The S–H midpoint density in disulfane from density matrices under an energy cap

Disulfane, HSSH, is a chain H–S–S–H with dihedral angle τ (0° is cis), with its middle bond along z. It has S–H = 1.36 Å, S–S = 2.10 Å, ∠HSS = 98° and τ = 90°. Ĥ is the Coulomb Hamiltonian of 10 electrons (24 more are frozen) in 8 orbitals: 7a² 7b² 8a² 8b² 9a² of Hartree–Fock (RHF) in cc-pVDZ, and the 3 virtual combinations closest to the STO-3G space. Its rounded integrals define a finite-basis problem, not the continuum one. Energies are in mEh, with totals counted from E(RHF) = −796.223 Eh. The Fock levels are 7a −590 (65% on S), 7b −546 (76% on S), 8a −473 (100% on S), 8b −385 (95% on S), 9a −382 (96% on S), 9b 221 (100% on S), 10a 388 and 10b 391 (51% on H). Percentages are uncertified weights of orbitals on sets of like atoms and, below, of vectors in excitations i → a of the RHF determinant (only the largest are listed).

ψ is the lowest of 600 ¹A states (in C₂), and A is the S–H midpoint density, the density of all electrons halfway between those nuclei, averaged over the 2 such bonds (in a₀⁻³). Operators are projected on these states. Enclose ⟨A⟩ in ψ by semidefinite programs over the 580 elements of the one- and two-electron density matrices, given the electron number N, the spin S and an upper bound U on the energy. Bounds are rounded outwards. Widths are taken from the printed bounds; other table entries, intermediate steps and diagnostics use unrounded values.

The one-electron matrix of A has the rounded eigenvalues 0 (×6), 0.0385, 0.0511, and the frozen electrons add 0.1119. Filling the unrounded ones from either end with 5 pairs gives A₋ = 0.111 ≤ A ≤ A₊ = 0.292. Shell by shell, RHF gives 0.11193 (frozen electrons) + 2×0.02818 (7a) + 2×0.01496 (7b) + 2×0.00002 (8a) + 2×0.00254 (8b) + 2×0.00225 (9a) ≈ 0.2078. Every state has ⟨O†O⟩ ≥ 0 for O ~ aa (D), a†a† (Q) and a†a (G), and ⟨O†O + OO†⟩ ≥ 0 for aaa (T1) and a†aa (T2). For O ~ a†a that keep its spin and spatial symmetry, the eigenstate ψ also obeys 12 Brillouin equations ⟨[Ĥ, O]⟩ = 0 (B) and, being the lowest, stability, ⟨[O†, [Ĥ, O]]⟩ ≥ 0 (St). So ⟨A⟩ lies between the extremes of A over all density matrices that pass these tests and have ⟨Ĥ⟩ ≤ U; no gap is needed. With U = −38.61, from full CI, verified dual solutions give these intervals, whose widths are in units of 0.00138, the distance from RHF's 0.20782 to the uncertified true 0.20644:
conditions | largest block | seconds | energy ≥ | ⟨A⟩ | width
D and occupations ≤ 2 | 20 | 0.96 | −3702 | [0.111, 0.292] | 130
DQ | 20 | 1.1 | −218 | [0.171, 0.268] | 70
DQG | 32 | 3.0 | −41.5 | [0.201, 0.212] | 8.0
DQG + B | 32 | 2.5 | −41.5 | [0.2057, 0.2072] | 1.1
DQG + T1 + T2 | 256 | 110 | −38.658 | [0.2057, 0.2071] | 1.0
DQG + T1 + T2 + B | 256 | 110 | −38.658 | [0.20636, 0.20652] | 0.12

B removes 86% of the DQG width. It cannot raise the energy bound, since the relaxed set is closed under orbital rotations. T1 and T2 take the distance from that bound to U from 2.89 to 0.048, for which a square-root law predicts a width of 0.011×√(0.048/2.89) ≈ 0.0014; it is 0.0014. Keeping occupations between 0 and 2, DQG + B gives [0.2055, 0.2074] without D, [0.2045, 0.2081] without Q and [0.185, 0.257] without G.

On states of this N and S, with the squares O†O sorted by O's spin, the DQG certificates read, with rounded multipliers, A − 0.201 ⪰ 0.000899(U − Ĥ) + squares, whose mean in ψ includes 55% from singlet G, 17% from triplet G and 15% from singlet Q; and 0.212 − A ⪰ 0.000902(U − Ĥ) + squares, whose mean in ψ includes 55% from singlet G, 17% from triplet G and 14% from singlet Q. DQG's extreme one-electron density matrices (uncertified) differ most in:
element | of A | at the minimum | in ψ | at the maximum
7a–10a | 0.0242 | −0.061 | −0.003 | 0.059
7b–10b | 0.0177 | −0.059 | −0.016 | 0.029
8b–10b | 0.0073 | −0.043 | −0.017 | 0.001
9a–10a | 0.0068 | −0.040 | −0.018 | −0.002
The minimum has |⟨[Ĥ, O]⟩| = 110 for the rotation of 7a into 10a, and a violated doublet T2 condition, led by a†(10a) a(10b) a(7a). The maximum has |⟨[Ĥ, O]⟩| = 100 for the rotation of 7a into 10a, and a violated doublet T2 condition, led by a†(9b) a(9b) a(8a).

Looser caps give these intervals, beside the extremes over genuine states under the same cap:
cap U | all ¹A states (uncertified) | DQG | DQG + B | DQG + B + St
none | – | [0.111, 0.292] | [0.137, 0.292] | [0.154, 0.274]
0 (RHF) | [0.188, 0.225] | [0.187, 0.226] | [0.2022, 0.2104] | [0.2022, 0.2104]
−37.6 (CISD) | [0.2034, 0.2095] | [0.200, 0.213] | [0.2056, 0.2073] | [0.2056, 0.2073]
−38.61 (full CI) | [0.20619, 0.20669] | [0.201, 0.212] | [0.2057, 0.2072] | [0.2057, 0.2072]

Under the RHF and CISD caps, DQG + B gives a narrower interval than perfect knowledge of which density matrices belong to states would. With no cap, B and St leave 66% of DQG's interval, and B alone 86%. The RHF value, 0.207821, is first excluded by DQG + B, and DQG + T1 + T2 + B proves that correlation in this space lowers ⟨A⟩ by 0.00130 to 0.00147 a₀⁻³.